How low can the lattice energy of rigid-ion Be₄P₂O be, over all crystal structures?

Ions are modelled as classical hard spheres with central point charges: Be²⁺ of radius 0.35 Å, P³⁻ of radius 2.1 Å and O²⁻ of radius 1.4 Å. Two ions that don't overlap have the energy Z_i Z_j/r, with r in Å, so the unit is e²/(4πε₀ Å), about 14.4 eV. The radii only define a model, which needn't reproduce a real compound. Bound E₀, the infimum of the Ewald energy per formula unit over all periodic arrangements with the composition Be₄P₂O, at any density and with any cell.

Bounds are rounded outwards (lower ones down, upper ones up), and the separate crystals' energies up. Gaps come from the printed bounds, as does the final percentage saved, which is rounded up.

Onsager spreads each charge over its ion's surface. By Newton's theorem no pair energy changes, and the total with the self-energies Z²/(2R) is a nonnegative field energy. So E₀ ≥ −(16/0.35 + 18/2.1 + 4/1.4)/2 ≈ −(45.7143 + 8.5714 + 2.8571)/2 ≥ −28.6. Shells of like sign may overlap, since that only lowers their repulsion. So the cations' shells can grow by δ if the anions' shrink by δ. The best δ solves 16/(0.35 + δ)² = 18/(2.1 − δ)² + 4/(1.4 − δ)², and δ = 0.66 gives E₀ ≥ −(16/1.01 + 18/1.44 + 4/0.74)/2 ≈ −(15.8416 + 12.5 + 5.4054)/2 ≥ −16.88.

The contact distances are Be–Be 0.7, Be–P 2.45, Be–O 1.75, P–P 4.2, P–O 3.5, O–O 2.8, and the radius ratios are 0.17 and 0.25. Each structure type (or its antitype) below has its free parameters tuned within a range and is shrunk until ions touch. Only the nearest shells are listed.
type | P around Be | O around Be | touching, to 0.5% | volume (Å³) | E, at most
K₂NiF₄ (c/a = 3.42) | 0.5 at 2.46, 2 at 2.97 | 1 at 2.11, 0.5 at 2.63 | Be–P, P–P | 128 | −12.250
spinel | 3 at 2.65, 1 at 4.51 | 1 at 3.21, 3 at 5.07 | P–P | 210 | −11.449
The first is I4/mmm with a = 4.212 and c/a = 3.415, P at (0, 0, 0.354), O at (0, 0, 0), Be at (0, 1/2, 0) and (0, 0, 0.183). Separate crystals, Be₃P₂ (La₂O₃ type, −9.5218) + BeO (wurtzite type, −3.7539), give −13.275, which is lower.
The K₂NiF₄ type lies 4.63 above the better smearing bound. No shells overlap in it, so all of that is field energy.

More generally, replace each pair energy by a smooth h_ij(r) that is no larger beyond contact. If the matrix of Fourier transforms ĥ_ij(k) is positive semidefinite, the sum of h over all pairs and self-pairs is a sum of squares over k, so E₀ ≥ −[4h_BeBe(0) + 2h_PP(0) + h_OO(0)]/2. A semidefinite program takes h_ij as a Gaussian-smoothed pair energy plus a polynomial in r² times a Gaussian, and interval arithmetic verifies it. Its dual is the relaxed optimum, a set of neighbour shells (uncertified, and counted only above 0.02 neighbours) that no crystal need have. Gaps are relative to the best lattice energy found.
method | P touching Be | O touching Be | h_BeBe(0), h_PP(0), h_OO(0) | lower bound | gap | seconds (per Gaussian width)
ionic radii | – | – | 11.429, 4.286, 2.857 | −28.6 | 115% | –
shifted radii | – | – | 3.960, 6.250, 5.405 | −16.88 | 27% | –
degree 3 | 3.12 | 1.48 | 2.942, 6.161, 5.400 | −14.75 | 11% | 0.5
degree 7 | 2.68 | 1.21 | 2.852, 5.936, 5.011 | −14.146 | 6.6% | 0.8
degree 15 | 2.65 | 1.19 | 2.83896, 5.93655, 4.97888 | −14.104 | 6.2% | 1.3
degree 23 | 2.65 | 1.19 | 2.83854, 5.93666, 4.97657 | −14.103 | 6.2% | 2.8
So −14.103 ≤ E₀ ≤ −13.275.

nearest shells | relaxed optimum | K₂NiF₄ type
Be around Be | 9.99 at 3.23, 5.76 at 4.17 | 2 at 2.98, 4 at 3.37
P around Be | 2.65 at 2.45, 7.34 at 4.44 | 0.5 at 2.46, 2 at 2.97
O around Be | 1.19 at 1.75, 4.45 at 3.68 | 1 at 2.11, 0.5 at 2.63
P around P | 5.75 at 4.20, 16.3 at 6.18 | 9 at 4.20–4.22, 8 at 5.95–5.96
O around P | 6.32 at 3.50, 0.56 at 5.42 | 4 at 3.64, 1 at 5.09
O around O | 3.15 at 2.80, 9.35 at 4.64 | 4 at 4.21, 4 at 5.96
Without the hard cores between like charges, the bound falls to −15.15, and the optimum has P–P pairs at 3.71, P–O pairs at 2.80 and O–O pairs at 1.92.

So forming Be₄P₂O from the separate crystals above can save at most 6.3% of their lattice energy.